A wire network of eight cells at flux 1/2 per square

1 2 3 ·
1 4 5 5
6 7 5 8

Equal digits mark the unit squares of one cell, and thin wires follow the cells' outlines. With f = 1/2 flux quanta per square, bound the lowest eigenvalue λ of (−i d/ds − a)², where a is the vector potential along a wire and junctions are Kirchhoff. In a superconductor, λ sets the Little–Parks shift of Tc.

Bounds are rounded outwards (lower ones down, upper ones up). Percentages come from the printed bounds.

From the picture's lower left corner, the junctions are at A(1, 3), B(2, 3), C(1, 2), D(2, 2), E(3, 2), F(0, 1), G(1, 1), H(2, 1), I(4, 1), J(1, 0), K(2, 0), L(3, 0). A ring of length P whose flux is δ from an integer costs at least (2πδ/P)². Share out each wire's kinetic energy among rings:

cells enclosed | wires | P | flux | level | share | share×level ≥
2 | AB AC BD CD | 4 | 1/2 | π²/16 | 1/4 | 0.154
3 | BD BE DE | 4 | 1/2 | π²/16 | 1/4 | 0.154
4 | CD CG DH GH | 4 | 1/2 | π²/16 | 1/4 | 0.154
5 | DE DH EI HK IL′ KL | 8 | 3/2 | π²/64 | 3/4 | 0.115
6 | FG FJ GJ | 4 | 1/2 | π²/16 | 1/4 | 0.154
7 | GH GJ HK JK | 4 | 1/2 | π²/16 | 1/4 | 0.154
8 | IL IL′ | 4 | 1/2 | π²/16 | 1/4 | 0.154
1, 2 | AB AF BD CD CG FG | 8 | 3/2 | π²/64 | 1/2 | 0.077
1, 6 | AC AF CG FJ GJ | 8 | 3/2 | π²/64 | 1/4 | 0.038
1, 2, 3, 4, 5, 6, 7, 8 | AB AF BE EI FJ IL JK KL | 14 | 11/2 | π²/196 | 1/4 | 0.012

No wire's shares may exceed 1 in all, and each wire collects share×level from every ring through it. The phase θ is for later.

wire | cells beside it | ℓ | θ = 2πf∫x dy | share used | cost per probability
AB | 2 | 1 | 0 | 1 | 0.154 + 0.077 + 0.012 = 0.243
AC | 1, 2 | 1 | −π | 1/2 | 0.154 + 0.038 = 0.192
AF | 1 | 3 | 0 | 1 | 0.077 + 0.038 + 0.012 = 0.127
BD | 2, 3 | 1 | −2π | 1 | 0.154 + 0.154 + 0.077 = 0.385
BE | 3 | 2 | −3π | 1/2 | 0.154 + 0.012 = 0.166
CD | 2, 4 | 1 | 0 | 1 | 0.154 + 0.154 + 0.077 = 0.385
CG | 1, 4 | 1 | −π | 1 | 0.154 + 0.077 + 0.038 = 0.269
DE | 3, 5 | 1 | 0 | 1 | 0.154 + 0.115 = 0.269
DH | 4, 5 | 1 | −2π | 1 | 0.154 + 0.115 = 0.269
EI | 5 | 2 | −4π | 1 | 0.115 + 0.012 = 0.127
FG | 1, 6 | 1 | 0 | 3/4 | 0.154 + 0.077 = 0.231
FJ | 6 | 2 | 0 | 3/4 | 0.154 + 0.038 + 0.012 = 0.204
GH | 4, 7 | 1 | 0 | 1/2 | 0.154 + 0.154 = 0.308
GJ | 6, 7 | 1 | −π | 3/4 | 0.154 + 0.154 + 0.038 = 0.346
HK | 5, 7 | 1 | −2π | 1 | 0.115 + 0.154 = 0.269
IL | 8 | 2 | −4π | 1/2 | 0.154 + 0.012 = 0.166
IL′ | 5, 8 | 2 | −3π | 1 | 0.115 + 0.154 = 0.269
JK | 7 | 1 | 0 | 1/2 | 0.154 + 0.012 = 0.166
KL | 5 | 1 | 0 | 1 | 0.115 + 0.012 = 0.127

The cheapest wire bounds the whole, so λ ≥ 0.127, set by AF, EI and KL. From above, London's trial state has constant modulus. If its phase winds (1, 0, 1, 1, 1, 1, 0, 1) times around the cells, its loop currents 2πj obey Kirchhoff's equations, with lengths as resistances and winding − flux as the source:

6j₁ − j₂ − j₄ − j₆ = 1 − 1
−j₁ + 4j₂ − j₃ − j₄ = −1/2
−j₂ + 4j₃ − j₅ = 1 − 1/2
−j₁ − j₂ + 4j₄ − j₅ − j₇ = 1 − 1/2
−j₃ − j₄ + 8j₅ − j₇ − 2j₈ = 1 − 3/2
−j₁ + 4j₆ − j₇ = 1 − 1/2
−j₄ − j₅ − j₆ + 4j₇ = −1/2
−2j₅ + 4j₈ = 1 − 1/2

Thus j ≈ (0.02063, −0.07275, 0.10172, 0.08664, −0.02037, 0.10992, −0.08095, 0.11481), and Σj×(right side) ≈ 0.29358. Times 4π², over the total length 26, this gives λ ≤ 0.4458. The windings (1, 0, 1, 1, 2, 1, 0, 0) give the next-lowest value, 0.4796.

Solving on each wire gives an exact count. The levels below k² number Σ⌊kℓ/π⌋ plus the negative pivots of the Hermitian matrix with diagonal Σ cot kℓ and off-diagonals −Σexp(iθ)/sin kℓ.

Here every kℓ is below π, so only the pivots count.

k | pivots, A to L | count
0.5385 | 3.30, 2.74, 3.39, 4.93, 1.87, 1.47, 1.15, 2.11, 0.462, 2.97, 1.40, 0.035 | 0
0.5386 | 3.30, 2.73, 3.39, 4.93, 1.87, 1.47, 1.14, 2.10, 0.456, 2.97, 1.36, −0.042 | 1

The count gives 0.28998 ≤ λ ≤ 0.29009. The rings reach 44% of that upper bound, and London's exceeds it by 54%.

The three methods at this and other fields:

flux f | rings' bound, best shares | λ | London's bound | windings
1/20 | 0.0198 | 0.0346 to 0.0347 | 0.0352 | (0, 0, 0, 0, 0, 0, 0, 0)
1/10 | 0.0588 | 0.116 to 0.117 | 0.129 | (0, 0, 0, 0, 1, 0, 0, 0)
1/5 | 0.0712 | 0.147 to 0.148 | 0.182 | (1, 0, 0, 0, 1, 0, 0, 0)
3/10 | 0.0986 | 0.237 to 0.238 | 0.352 | (1, 0, 0, 0, 1, 0, 1, 0)
2/5 | 0.0772 | 0.291 to 0.292 | 0.440 | (1, 1, 0, 0, 1, 0, 1, 0)
1/2 | 0.137 | 0.28998 to 0.29009 | 0.446 | (1, 0, 1, 1, 1, 1, 0, 1)